Bounds on the magnetization of the Kondo–Heisenberg model on a chain with triangles, four-rings and three sites per cell at n = 1

Spin-½ electrons move on an infinite one-dimensional lattice with sites A, B and C in each cell. Each site i also has a localized spin ½, labelled i′. Each cell's bonds, with the far end's cell offset in brackets, are of five types:
  α: A–B
  β: B–C
  γ: A–B(1)
  δ: B–B(1)
  ζ: C–A(1)
Coordination numbers are 3 for A, 5 for B, and 2 for C.

  H = Σ_bonds [−t T_ij + J′ S_i′·S_j′] + Σ_sites J_K S_i·S_i′,

with T_ij = Σ_σ (c†_iσ c_jσ + h.c.), n_i = n_i↑ + n_i↓ and S_i the spin at i. Here t = 1, J′ = 1 and J_K = −2. There is n = 1 electron per site. Let m be twice the total Sᶻ per site, and e(m) the lowest energy per site at that m. How large can m be in a ground state, with and without a field term −b m?

Bounds are rounded outwards (lower ones down, upper ones up), the lines' intercepts down, trial values Φ up and the exact e(2) in the safe direction; a tiny safety margin can shift even round values. Percentages come from the printed numbers, and the percentage of saturation is rounded up.

Lower bounds come from Anderson's argument. In a symmetry-averaged state equivalent terms have equal means, so one cell of H − μ Σ n_i − 2bSᶻ has the same mean as any cluster operator h with the same total coefficient for each type of term. That mean is at least the lowest level of h over all particle numbers, or the sum of these if several clusters share h. The coefficients are optimized on the sites A0 B0 B1 (I) and B0 C0 A1 (II), and then on A0 B0 C0 B1 and B0 C0 A1 B1, there with T_ij and S_i·S_j allowed on further pairs, in 3 s a point. Sites are named by position, so B1 is site B of cell 1. Upper bounds are from matrix-product states of bond dimension up to 56. The gap between the two is given relative to the energy 1.486 that the lowest trial state gains over uncorrelated sites, filled at random so as to minimize just the on-site terms. These have energy −0.500.

At m = 1/3, with sites numbered from 1 as listed, the coefficients on three sites, at μ = 0.87 and b = 0.11, round to
  h on I = −T_12 − T_13 − T_23 − 1.75 S_1·S_1′ − 1.12 S_2·S_2′ − 1.11 S_3·S_3′ + S_1′·S_2′ + S_1′·S_3′ + S_2′·S_3′ − 0.74 n_1 − 0.51 n_2 − 0.51 n_3 − 0.12 Sᶻ_1 − 0.12 Sᶻ_1′ − 0.17 Sᶻ_2 − 0.17 Sᶻ_3 − 0.1 Sᶻ_2′ − 0.1 Sᶻ_3′.
  h on II = −T_12 − T_23 − 0.25 S_3·S_3′ + 0.23 S_1·S_1′ − 2 S_2·S_2′ + S_1′·S_2′ + S_2′·S_3′ − 0.13 n_3 + 0.15 n_1 − 0.87 n_2 − 0.1 Sᶻ_3 − 0.1 Sᶻ_3′ + 0.12 Sᶻ_1 − 0.02 Sᶻ_1′ − 0.22 Sᶻ_2 − 0.22 Sᶻ_2′.
With 0, 1, 2, … electrons the lowest levels are about −0.81, −3.68, −6.122, −6.119, −5.69, −5.15, −4.33 on I; −1.01, −3.29, −4.910, −4.916, −4.910, −3.99, −2.71 on II. The proved minima give e ≥ [−6.1217 − 4.9162 + 0.87 × 3 + 0.11]/3 ≥ −2.773. A separate certificate, not shown, has less rounded coefficients, and its own minima over all particle numbers give −2.772.

At m = 5/3, the coefficients on three sites, at μ = −0.56 and b = 2.7, round to
  h on I = −T_12 − T_13 − T_23 − 2.19 S_1·S_1′ − 1.02 S_2·S_2′ − 1.02 S_3·S_3′ + S_1′·S_2′ + S_1′·S_3′ + S_2′·S_3′ + 1.01 n_1 + 0.3 n_2 + 0.29 n_3 − 3.02 Sᶻ_1 − 4.44 Sᶻ_1′ − 2.22 Sᶻ_2 − 2.22 Sᶻ_3 − 2.41 Sᶻ_2′ − 2.41 Sᶻ_3′.
  h on II = −T_12 − T_23 + 0.19 S_3·S_3′ + 0.04 S_1·S_1′ − 2 S_2·S_2′ + S_1′·S_2′ + S_2′·S_3′ − 0.45 n_3 − 0.03 n_1 + 0.56 n_2 − 2.38 Sᶻ_3 − 0.96 Sᶻ_3′ − 0.96 Sᶻ_1 − 0.58 Sᶻ_1′ − 5.4 Sᶻ_2 − 5.4 Sᶻ_2′.
The levels are about −3.88, −6.94, −7.067, −7.070, −7.061, −4.40, −0.68 on I; −2.97, −6.47, −7.700, −7.703, −7.697, −7.11, −2.81 on II. The proved minima give e ≥ [−7.0702 − 7.7026 − 0.56 × 3 + 2.7 × 5]/3 ≥ −0.985. A separate certificate with less rounded coefficients gives −0.984.

The table's other lower bounds, including all those on 4 sites, come from separate certificates that are not shown. Unless stated otherwise, what follows uses the better lower bound in each row. Full polarization is m = 2. Each certificate holds at every m, as a line of slope b below e(m).
m | lower bound, 3 sites | lower bound, 4 sites | upper bound | gap | the better bound's line
0 | −2.776 | −2.557 | −1.986 | 38% | −2.557
1/3 | −2.772 | −2.521 | −1.960 | 38% | −2.614 + 0.278m
2/3 | −2.650 | −2.359 | −1.867 | 33% | −2.819 + 0.69m
1 | −2.326 | −2.100 | −1.659 | 30% | −3.027 + 0.927m
4/3 | −1.739 | −1.639 | −1.321 | 21% | −3.93 + 1.718m
5/3 | −0.984 | −0.976 | −0.835 | 9.5% | −5.436 + 2.676m
The fully polarized state is a single product state, with e(2) = −1/12 exactly.

Without a field, no line may lie above a trial energy at the ground state's m. Here the state with m = 0 reaches −1.986, so m ≤ (−1.986 + 3.027)/0.927 ≤ 1.13. That is 57% of saturation at most. By convexity and spin reversal e(0) is the minimum, so full polarization costs at least −0.084 + 1.986 = 1.902 and at most −0.083 + 2.557 = 2.474 per site. To beat the state with m = 5/3, saturation needs b ≥ (−0.084 + 0.835)/(1/3) ≥ 2.253.

In a field, m minimizes e − bm. A line a + sm and a trial value Φ of e − bm then require a + (s − b)m ≤ Φ.
  At b = 0.5 the state with m = 2/3 reaches −2.200, so m ≤ (−2.200 + 3.930)/(1.718 − 0.5) ≤ 1.43.
  At b = 1.1 the state with m = 4/3 reaches −2.787, so m ≥ (−2.787 + 2.614)/(0.278 − 1.1) ≥ 0.21 and m ≤ (−2.787 + 5.436)/(2.676 − 1.1) ≤ 1.69.
  At b = 1.6 the state with m = 5/3 reaches −3.501, so m ≥ (−3.501 + 2.819)/(0.69 − 1.6) ≥ 0.74 and m ≤ (−3.501 + 5.436)/(2.676 − 1.6) ≤ 1.80.
  At b = 2.1 the state with m = 5/3 reaches −4.335, so m ≥ (−4.335 + 3.027)/(0.927 − 2.1) ≥ 1.11 and m ≤ (−4.335 + 5.436)/(2.676 − 2.1) ≤ 1.92.

Convexity also brackets the field that holds a given m between chords (lower limits under 0.01 are left out):
  m = 1/3: b ≤ (−1.321 + 2.521) ≤ 1.20
  m = 2/3: b ≤ (−0.835 + 2.359) ≤ 1.53
  m = 1: b ≤ (−0.835 + 2.100)/(2/3) ≤ 1.90
  m = 4/3: b ≥ (−1.639 + 1.867)/(2/3) ≥ 0.34 and b ≤ (−0.083 + 1.639)/(2/3) ≤ 2.34
  m = 5/3: b ≥ (−0.976 + 1.321)/(1/3) ≥ 1.03 and b ≤ (−0.083 + 0.976)/(1/3) ≤ 2.68